Forces and potentials from energy bounds for ¹Σ⁺ and ³Σ⁺ in LiHe³⁺ at R = 2.5 bohr

Two electrons move in the continuum around fixed nuclei: Li and He are a distance R apart, where R = 2.5. In atomic units Ĥ = h₁ + h₂ + 1/r₁₂, with h = −∇²/2 − 3/r_Li − 2/r_He. Energies omit the nuclear repulsion, 6/2.5 = 2.4. The point group is C∞v, of whose rotations about the z axis only multiples of 45° are used to sort the states. In each of the sectors ¹Σ⁺ (totally symmetric) and ³Σ⁺, the levels are E₀ ≤ E₁ ≤ …, with each multiplet counted once. What does an enclosure of E₀ prove about the exact state?

Bounds are rounded outwards (lower ones and ρ down, upper ones up), and the factor 2λ + 2c − s is rounded up. Relative widths come from the printed numbers.

Certified lower bounds on the levels of h include −5.305 (1σ), −3.231 (2σ), −1.969 (3σ) and −1.701 (4σ). Their sums bound the levels of Ĥ, as the repulsion is positive. Bazley's projection, 1/r₁₂ ≥ (Q r₁₂ Q)⁻¹ with Q spanned by the pairs of 44 orbitals, restores part of it:

sector | some low configurations without repulsion | Bazley's E₀ ≥ | Bazley's E₁ ≥
¹Σ⁺ | (1σ)² −10.610, 1σ 2σ −8.536, 1σ 3σ −7.274 | −8.999 | −8.103
³Σ⁺ | 1σ 2σ −8.536, 1σ 3σ −7.274, 1σ 4σ −7.006 | −8.115 | −6.663

A normalized ψ of K correlated Gaussians has λ = ⟨Ĥ⟩ and r = (Ĥ − λ)ψ. Even with half its kinetic energy, h is certified to stay above −10.9. So with T the electrons' kinetic energy and any s > 0, Ĥ + c ≥ (T + s)/2 for c = 21.8 + s/2. Given ρ ≤ E₁ and μ ≥ ⟨r|(Ĥ + c)⁻¹|r⟩, the weighted Temple inequality bounds λ − E₀ by ε = μ(ρ + c)/(ρ − λ). Where Bazley's bound on E₀ is closer, ε is the distance to that. The part χ of ψ orthogonal to the exact state lies above ρ and has ⟨χ|Ĥ − E₀|χ⟩ ≤ ε, so ‖χ‖² ≤ b = ε/(ρ − λ) and ⟨χ|T|χ⟩ ≤ τ = 2ε + (2λ + 2c − s)b. By hydrogen's inequality ⟨χ|1/r|χ⟩ ≤ ‖χ‖‖∇χ‖, its 1/r₁₂ is at most √(bτ), and its Σ1/r over both electrons twice that. For an operator A ≥ 0, √⟨A⟩ obeys the triangle inequality, so the exact mean lies between the two values (√⟨ψ|A|ψ⟩ ± √⟨χ|A|χ⟩)², once the larger is divided by 1 − b. Each step is rounded outwards, with μ covering the rounding of λ, and each ± has one more unit in its last digit for the rounding of the root before it.

¹Σ⁺ has ρ = −8.103, s = 5 and c = 24.3. Some smaller bases give:

K | λ | μ | ε | b | τ | √(T in ψ) ± √τ | exact T
32 | −8.8948 | 0.000623 | 0.0128 | 0.0162 | 0.444 | 2.686 ± 0.668 | [4.0, 11.5]
64 | −8.895078 | 4.21×10⁻⁵ | 0.000861 | 0.00109 | 0.0299 | 2.686 ± 0.174 | [6.3, 8.2]

At K = 128 (14 s), λ = −8.8950933 and μ = 2.76×10⁻⁶. Rounding up, ε = 0.0000565, b = 0.0000565/0.7920933 = 7.14×10⁻⁵, τ = 2·0.0000565 + 25.81·7.14×10⁻⁵ = 0.00196 and √(bτ) = 0.000375.

A | mean in ψ | its root ± √(bound in χ) | exact mean | relative width
T | 7.21378 | 2.6858 ± 0.0444 | [6.97, 7.46] | 6.8%
1/r₁₂ | 1.54846 | 1.2444 ± 0.0195 | [1.500, 1.598] | 6.3%
Σ1/r_Li | 5.33595 | 2.3100 ± 0.0275 | [5.20, 5.47] | 5.1%
Σ1/r_He | 0.82473 | 0.9081 ± 0.0275 | [0.775, 0.876] | 12%

³Σ⁺ has ρ = −6.663, s = 5 and c = 24.3. Some smaller bases give:

K | λ | μ | ε | b | τ | √(T in ψ) ± √τ | exact T
32 | −8.11007 | 0.000710 | 0.00493 | 0.00341 | 0.104 | 2.551 ± 0.324 | [4.9, 8.3]
64 | −8.110383 | 5.71×10⁻⁵ | 0.000696 | 0.000481 | 0.0146 | 2.551 ± 0.122 | [5.9, 7.2]
128 | −8.1104048 | 4.63×10⁻⁶ | 0.0000565 | 3.91×10⁻⁵ | 0.00119 | 2.5514 ± 0.0346 | [6.33, 6.69]

At K = 256 (42 s), λ = −8.11040636 and μ = 8.14×10⁻⁷. Rounding up, ε = 0.00000992, b = 0.00000992/1.44740636 = 6.86×10⁻⁶, τ = 2·0.00000992 + 27.38·6.86×10⁻⁶ = 0.000208 and √(bτ) = 3.78×10⁻⁵.

A | mean in ψ | its root ± √(bound in χ) | exact mean | relative width
T | 6.50948 | 2.5514 ± 0.0146 | [6.43, 6.59] | 2.5%
1/r₁₂ | 0.415360 | 0.64448 ± 0.00616 | [0.407, 0.424] | 4.1%
Σ1/r_Li | 3.419441 | 1.84917 ± 0.00871 | [3.387, 3.452] | 1.9%
Σ1/r_He | 2.388463 | 1.54547 ± 0.00871 | [2.361, 2.416] | 2.3%

The total energy E is E₀ ∈ [λ − ε, λ] plus the centres' own 2.4. The virial theorem gives the force on a uniform stretch, −R dE/dR = E + ⟨T⟩:

state | E | E + ⟨T⟩ | dE/dR | the frame tends to
¹Σ⁺ | [−6.4952, −6.4950] | [0.4748, 0.9650] | [−0.39, −0.18] | expand
³Σ⁺ | [−5.7105, −5.7104] | [0.7195, 0.8796] | [−0.352, −0.287] | expand

The exact means are ordered as follows.
T: ³Σ⁺ < ¹Σ⁺
1/r₁₂: ³Σ⁺ < ¹Σ⁺
Σ1/r_Li: ³Σ⁺ < ¹Σ⁺
Σ1/r_He: ¹Σ⁺ < ³Σ⁺